Magnetization steps of spins 1/2 on a tetrakis hexahedron

All 14 sites have spin s = 1/2. H = Σ J Sᵢ·Sⱼ over 36 bonds:
J = 2 on 2–4, 2–7, 2–12, 4–6, 4–10, 6–7, 6–9, 7–14, 9–10, 9–14, 10–12, 12–14
J = 1 on the path 1–2–…–6, the path 10–11–…–14, 1–4, 1–6, 1–7, 2–13, 3–10, 3–12, 5–9, 5–10, 6–8, 7–8, 7–13, 8–9, 8–14, 9–11, 11–14
Bound the lowest energy E(S) of each total spin. With M the total Sᶻ, which M are provably the ground state's in H − hM?

Bounds on E(S) are rounded outwards (lower ones down, upper ones up). Gaps, steps and percentages come from the printed numbers.

The polarized state has E(7) = 24×0.25 + 12×0.5 = 12. A magnon Σ uᵢS⁻ᵢ lowers this by ε if εuᵢ = Σⱼ J sⱼ(uᵢ − uⱼ). Here Σⱼ J sⱼ is 2 on {1,3,5,8,11,13} and 4.5 on {2,4,6,7,9,10,12,14}, which leads to ε(ε − 3/2)³(ε − 2)²(ε − 7/2)(ε − 4)³(ε − 11/2)³(ε − 15/2) = 0. The largest ε is 7.5. Magnons are bosons whose hard cores and SᶻSᶻ repulsion (J > 0) only raise the energy, so E(7 − k) ≥ 12 − 7.5k, and ε is the saturation field. A mode with this ε has u = 1 on {2,6,10,14} and −1 on {4,7,9,12}, and 0 elsewhere.

For S = 3, split H − 4M into solvable pieces and their symmetry images, whose minima add up to a lower bound. S(A) sums the spins on the sites A, and a ⊗ b → c gives the sizes of two spins and of their sum. M′ is a piece's own M:
  0.2 S₂·S(1,3,13) − 0.4M′ is least at 1/2 ⊗ 3/2 → 1: 0.2×(−1.25) − 0.4×1 = −0.65 [8 images]
  0.6 S₂·S(4,7,12) is least at 1/2 ⊗ 3/2 → 1: 0.6×(−1.25) = −0.75 [8 images]
  0.2 S(1,2,4)² − 0.6M′ is least at spin 1/2: 0.2×0.75 − 0.6×(1/2) = −0.15 [24 images]
Bonds in several pieces get their full J: 2×0.4 + 0.2 = 1 on 1–2; 2×0.6 + 2×0.4 = 2 on 2–4 (and bonds equivalent by symmetry). The pieces' fields total 4×0.6 + 4×0.4 = 4 on 1, 3, 5, 8, 11, 13; 6×0.6 + 0.4 = 4 on 2, 4, 6, 7, 9, 10, 12, 14. Subtract the squares' s(s+1) terms, 10.8. The sum is −8×0.65 − 8×0.75 − 24×0.15 − 10.8 = −25.6, so at M = S, E(S) ≥ −25.6 + 4S.

A moment bound minimizes ⟨H⟩ requiring only ⟨O†O⟩ ≥ 0 for spin polynomials O of a given degree (at degree 3, scalars and vectors on connected sites), and that S² acts as S(S+1) in the moments used. From degree 2 it also uses two facts about a sector's lowest state: ⟨[H, Sᵢ·Sⱼ×Sₖ]⟩ = 0, and ⟨[O, [H, O]]⟩ ≥ 0 for O = Σ c Sᵢ·Sⱼ. At S = 3 the sizes are 7 (<0.1 s), 102 (0.2 s) and 751 (1 s) moments. Certified bounds on E(S), with the pieces retuned for each S:
S | multiplets | magnons ≥ | pieces ≥ | degree 1 ≥ | degree 2 ≥ | degree 3 ≥ | trial ≤
6 | 13 | 4.500 | 4.500 | −13.425 | 4.499 | 4.499 | 4.500
5 | 77 | −3.000 | −3.000 | −17.211 | −1.849 | −1.831 | −1.830
4 | 273 | −10.500 | −9.000 | −19.488 | −6.620 | −6.553 | −6.539
3 | 637 | −18.000 | −13.600 | −20.251 | −9.823 | −9.774 | −9.760
2 | 1001 | −25.500 | −14.000 | −19.768 | −10.595 | −10.320 | −10.213
1 | 1001 | −33.000 | −14.000 | −19.340 | −10.572 | −10.286 | −10.061
0 | 429 | −40.500 | −14.000 | −19.126 | −10.499 | −10.249 | −10.182

Relative to the spectrum's width, about 12 + 10.213 = 22.213, the worst gaps to the trial energies are 136% for magnons (at S = 0), 18% for pieces (at S = 1), 81% for degree 1 (at S = 6), 2.3% for degree 2 (at S = 1) and 1.0% for degree 3 (at S = 1).

M = S is lowest wherever its trial energy − hS is below the lower bound − hS′ of every other spin S′. That proves these steps below saturation:
  M = 2 between h = −10.213 + 10.286 = 0.073 and −9.774 + 10.213 = 0.439
  M = 3 between h = −9.76 + 10.32 = 0.56 and −6.553 + 9.76 = 3.207
  M = 4 between h = −6.539 + 9.774 = 3.235 and −1.831 + 6.539 = 4.708
  M = 5 between h = −1.83 + 6.553 = 4.723 and 4.5 + 1.83 = 6.33
  M = 6 between h = 4.5 + 1.831 = 6.331 and 12 − 4.5 = 7.5
The widest of these, at 3/7 of the full M, spans 35% of the saturation field. The table leaves M = 0 and 1 undecided.